N-representability conditions beyond T1 and T2: 7 electrons in 6 orbitals of the radical cation of glyoxylic acid

C₂H₂O₃⁺, the radical cation of glyoxylic acid (SMILES O=CC(=O)O, with its heavy atoms numbered from the left). Bond lengths in Å: O1–C2 1.15; C2–C3 1.75; C3–O4 1.17. We keep 7 electrons in 6 atom-centred combinations of ROHF/6-31G orbitals of the doublet, and freeze the other 30. They are 1 = p(O1), 2 = sp(C2), 3 = sp(C3), 4 = p(C3), 5 = p(O4), 6 = p′(O4).

H = Σ h_pq E_pq + ½ Σ (pq|rs)(E_pq E_rs − δ_qr E_ps), where E_pq = a_p†a_q + b_p†b_q, and a and b annihilate up and down electrons. Our bounds are for this finite model, defined by these rounded integrals, with h_pq = h_qp, (pq|rs) = (qp|rs) = (rs|pq) and all others zero. Repulsion integrals under 2 were replaced by their mean field. All energies are in millihartree.
h11 = −2425, h22 = −2673, h33 = −2967, h44 = −2743, h55 = −3380, h66 = −3390, h12 = 196, h13 = 19, h14 = −7, h15 = 2, h16 = 9, h23 = −272, h24 = −2, h25 = 4, h26 = 15, h34 = 3, h35 = −8, h36 = 158, h45 = −204, h46 = −14, h56 = −2
(11|11) = 796, (11|22) = 369, (11|33) = 238, (11|44) = 207, (11|55) = 171, (11|66) = 174, (22|22) = 727, (22|33) = 423, (22|44) = 326, (22|55) = 232, (22|66) = 239, (33|33) = 758, (33|44) = 605, (33|55) = 362, (33|66) = 371, (44|44) = 637, (44|55) = 374, (44|66) = 369, (55|55) = 814, (55|66) = 718, (66|66) = 782
(12|12) = 4, (23|23) = 10, (24|24) = 2, (34|34) = 56, (36|36) = 6, (45|45) = 6, (46|46) = 2, (56|56) = 40
(11|13) = −17, (11|14) = −5, (11|16) = −3, (11|24) = −3, (11|26) = −4, (11|34) = −7, (11|36) = 2, (22|12) = −5, (22|13) = −3, (22|24) = −4, (22|26) = −10, (22|34) = 4, (22|36) = 8, (33|12) = −3, (33|13) = −10, (33|14) = −2, (33|24) = −3, (33|26) = −2, (33|36) = 10, (33|45) = −4, (44|12) = −2, (44|13) = −6, (44|14) = −3, (44|23) = −10, (44|24) = −2, (44|34) = 5, (44|36) = 2, (44|45) = −2, (55|16) = −5, (55|23) = −6, (55|26) = −9, (55|45) = −2, (55|56) = 3, (66|16) = −6, (66|23) = −6, (66|26) = −10, (66|36) = −3, (66|56) = 2
(12|34) = 2, (14|34) = −2, (34|35) = −2, (34|46) = 3, (34|56) = −4, (36|45) = −3

We want a narrow window on the energy E of the lowest doublet. What should we reach for if even the three-index conditions T1 and T2 aren't enough? The variational 2-RDM (two-electron reduced density matrix) lower bound, or bootstrap, is a semidefinite program. Its unknowns are the one- and two-body moments (expectation values), and it minimizes ⟨H⟩ under conditions that the true state meets. The moments that it finds, the minimizer, need not be those of any state. They can be taken real, and averaged over spin rotations. For an open shell, averaging over rotations makes the program smaller but the bound weaker. We start with the sum rules ⟨N⟩ = 7, ⟨E_pq N⟩ = 7⟨E_pq⟩ and ⟨S²⟩ = ¾, and with ⟨O†O⟩ ≥ 0 for every O that removes two electrons (the P condition), adds two (Q) or moves one (G). Once we have added the three-index conditions, we set a target for the gap. At each step we try several further conditions, and keep the cheapest that meets the target, or else the cheapest that gains at least half as much as the best.

For orbital 1, say, α1 = a1†a1, β1 = b1†b1, α1′ = 1 − α1, n1 = E11, q1 = n1 − 1, and S1 is its spin. A configuration lists the number of electrons in each orbital. The upper bound comes from a trial state, here the lowest doublet eigenvector, at −14169.550. Its main configurations, with their weights rounded down, are 111112 20.2%, 120112 12.6%, 111022 10.9%, 120022 5.8%, 121021 4.6%, 210112 4.5%. Numbers are computed in floating point unless they are called proved. Proved bounds are rounded outwards. Unproved energies and gains can be off by 1 in their last digit, as we round them so that they add up. Working uses the printed numbers, an expectation value given without working uses the unrounded moments, and a 0 may be a small number rounded.

P, Q and G give −14181.981, which leaves a gap of 12.431. We show a few of the moments, rounded, in units of 10⁻⁴. We mostly pick ones that differ a lot from the trial state's, or that a test below depends on.
moment | meaning | trial state | minimizer
q1q5 | excess electrons in p(O1) times excess electrons in p(O4) | 870 | 1004
S1·S2 | spin correlation of p(O1) and sp(C2) | −1192 | −1398
S1·S5 | spin correlation of p(O1) and p(O4) | −21 | 58
S2·S3 | spin correlation of sp(C2) and sp(C3) | −2580 | −2793
S3·S4 | spin correlation of sp(C3) and p(C3) | 142 | 301
S3·S5 | spin correlation of sp(C3) and p(O4) | −147 | −280
E21 | an electron from p(O1) to sp(C2) | −4897 | −5008
Against the trial state, the minimizer changes the terms of H that move no electrons by −16.00. Among the others, it saves most on moving an electron from p(O1) to sp(C2) (−4.15), then a pair from sp(C3) to p(C3) (−1.53), then an electron from p′(O4) to sp(C3) (−1.41).

Erdahl's T1 condition is ⟨O†O + OO†⟩ ≥ 0 for any sum O of products of three annihilators. The three-body terms cancel. T2 is like T1, but for products of a creator followed by two annihilators. The negative eigenvalues of the whole T1 matrix, over spin orbitals, add up to −2301 in those units, with most weight on products of the orbitals 123 (13%), 145 (8%), 235 (6%) and 236 (6%). Those of T2 add up to −10392, led by 2†36 (3%), 3†23 (3%), 4†23 (3%) and 2†23 (2%).

To find the numbered tests, we scan thousands of simple inequalities at the minimizer, and pick a few that it breaks, favouring short ones with a large estimated gain.

(1) This tests the amplitude for moving an electron from p′(O4) to p(O4) with the T2 operators u = a1†a4a5 and v = a1†a4a6, writing (u,v) for ⟨u†v + vu†⟩.
(u,u) = ⟨α1′α4α5 + α1α4′α5′⟩ = ⟨α1 − α1α4 − α1α5 + α4α5⟩ = 6270 − 2095 − 4255 + 69 = −11, which is already impossible
(v,v) = ⟨α1′α4α6 + α1α4′α6′⟩ = ⟨α4 − α1α4 + α1α6′ − α4α6′⟩ = 3357 − 2095 + 1012 − 393 = 1881
(u,v) = ⟨−a5†a6α1 + a5†a6α4⟩ = −(−80) + (−230) = −150
For O = 11u + v, (O,O) = 121(−11) + 1881 + 22(−150) = −2750, which is impossible. The trial state gives 1598.

(2) X = α1 + α2 + α3 − α6′ − 1 takes integer values, so X(X − 1) ≥ 0.
⟨½X(X − 1)⟩ = ⟨1 − α1 − α2 − α3 + 2 α6′ + α1α2 + α1α3 − α1α6′ + α2α3 − α2α6′ − α3α6′⟩ = 10000 − 6270 − 5738 − 4489 + 2(1553) + 2740 + 2965 − 1012 + 1012 − 936 − 1438 = −60, which is impossible. The trial state gives 7.3.

T2′ extends T2 by letting each of its two squares add its own single annihilators, on any of the same orbitals, to O.
Adding all of T1, which costs 2695, leaves 4.435. Adding all of T2′ as well, which costs 30201, leaves 0.388.

Step 1. Together they give −14169.938, which leaves a gap of 0.388. We set a target of 0.02.
moment | meaning | trial state | minimizer
S2·S6 | spin correlation of sp(C2) and p′(O4) | −217 | −210
S3·S4 | spin correlation of sp(C3) and p(C3) | 142 | 151
S3·S5 | spin correlation of sp(C3) and p(O4) | −147 | −159
E21 | an electron from p(O1) to sp(C2) | −4897 | −4903
E43² | a pair from sp(C3) to p(C3) | −102 | −113
Against the trial state, the minimizer changes the terms of H that move no electrons by −0.83. Among the others, it saves most on moving an electron from p(O1) to sp(C2) (−0.21).

We can ask that a few orbitals have a positive reduced density matrix, with only the electron numbers and spins that the other orbitals can complete. Its higher moments are new unknowns, shared with any other condition on those orbitals. Three-positivity is ⟨O†O⟩ ≥ 0 for every O with terms of degree one and three, with the three-body moments as new unknowns.
A condition's cost is its number of Lagrange multipliers: one for an equation or inequality, and r(r + 1)/2 for each spin block with r rows, which makes 2034 for P, Q and G. Its least eigenvalue is that of its matrix at the current minimizer, in the moments' units, with a row for each distinct product of operators. Its gain is the rise in the bound when we add it and solve again. A density matrix has a row for each allowed state. Higher moments are chosen to make the least eigenvalue as large as possible, even where kept conditions share them.
To search for good orbitals for a type and size of condition, we find its least eigenvalue on up to 20 sets, and try those where it is lowest.
condition | cost | least eigenvalue | gain
density matrix of {1,2,3} | 104 | −0.02 | 0.002
density matrix of {1,2,3,6} | 846 | −0.06 | 0.044
density matrix of {2,4,5,6} | 846 | −0.06 | 0.020
density matrix of {3,4,5,6} | 846 | −0.12 | 0.066
density matrices of all triples | 2080 | −0.02 | 0.002
three-positivity on {3,4,5,6} | 5732 | −1.8 | 0.053
three-positivity on {1,3,4,5,6} | 21330 | −2.6 | 0.136
three-positivity on {2,3,4,5,6} | 21330 | −2.9 | 0.186
We keep three-positivity on {2,3,4,5,6}, and the gap falls to 0.202.

Step 2. The unit is now 10⁻⁵.
moment | meaning | trial state | minimizer
S1·S4 | spin correlation of p(O1) and p(C3) | 315 | 272
S1·S5 | spin correlation of p(O1) and p(O4) | −209 | −166
S2·S6 | spin correlation of sp(C2) and p′(O4) | −2173 | −2133
E21 | an electron from p(O1) to sp(C2) | −48971 | −49004
E41 | an electron from p(O1) to p(C3) | 3261 | 3333

The Brillouin conditions are ⟨[H, E_pq]⟩ = 0, which holds in any eigenstate.
condition | cost | least eigenvalue | gain
Brillouin conditions | 15 | – | 0.000
density matrix of {1,2,3} | 104 | −0.11 | 0.002
density matrix of {1,2,3,4} | 846 | −0.37 | 0.089
density matrix of {1,2,3,5} | 846 | −0.33 | 0.068
density matrix of {1,2,3,6} | 846 | −0.57 | 0.065
three-positivity on {1,2,3,6} | 5732 | −7.1 | 0.040
three-positivity on {1,2,3,4,6} | 21330 | −13 | 0.118
three-positivity on {1,2,3,5,6} | 21330 | −13 | 0.102
three-positivity on {1,3,4,5,6} | 21330 | −1.2 | 0.013
The last addition has raised the gain of the density matrix of {1,2,3,6} from 0.044 to 0.065. We keep the density matrix of {1,2,3,4}, and the gap falls to 0.113.

Step 3.
moment | meaning | trial state | minimizer
S1·S3 | spin correlation of p(O1) and sp(C3) | 4648 | 4608
S1·S5 | spin correlation of p(O1) and p(O4) | −209 | −221
S3·S5 | spin correlation of sp(C3) and p(O4) | −1470 | −1492
E21 | an electron from p(O1) to sp(C2) | −48971 | −48982
E36 | an electron from p′(O4) to sp(C3) | −48798 | −48803

condition | cost | least eigenvalue | gain
density matrix of {1,2,5} | 104 | 0.14 | 0.000
density matrix of {1,2,3,6} | 846 | −0.14 | 0.025
density matrix of {1,2,4,6} | 846 | −0.01 | 0.020
density matrix of {3,4,5,6} | 846 | 0.02 | 0.011
three-positivity on {1,2,3,6} | 5732 | −2.2 | 0.011
three-positivity on {1,2,3,4,6} | 21330 | −5.4 | 0.041
three-positivity on {1,2,3,5,6} | 21330 | −5.5 | 0.034
We keep the density matrix of {1,2,3,6}, and the gap falls to 0.088.

We stop here, as the program now has too many unknowns.

These three additions cost 23022, and fall short of the target. Leaving out each addition in turn would lose 0.206, 0.049 and 0.025. With our additions but without T2′, the gap would be 0.450. For the member of the multiplet with Sz = S, which S₊ annihilates, instead of the average over rotations, P, Q, G, T1 and T2′ alone would leave 0.060.

For the conditions that we kept, the Lagrange multipliers write H as a constant plus terms with nonnegative expectation values (a sum-of-squares certificate, too long to print). Rounding them and the trial state, checking in exact arithmetic and rounding the result outwards proves −14169.638 ≤ E ≤ −14169.549.
Evaluating the certificate in the trial state shows where the remaining gap is, rounded so as to add up: 0.001 in Q, 0.032 in all of T2′, 0.041 in three-positivity on {2,3,4,5,6}, 0.006 in the density matrix of {1,2,3,4} and 0.008 in the density matrix of {1,2,3,6}. The other conditions have under 0.001 each.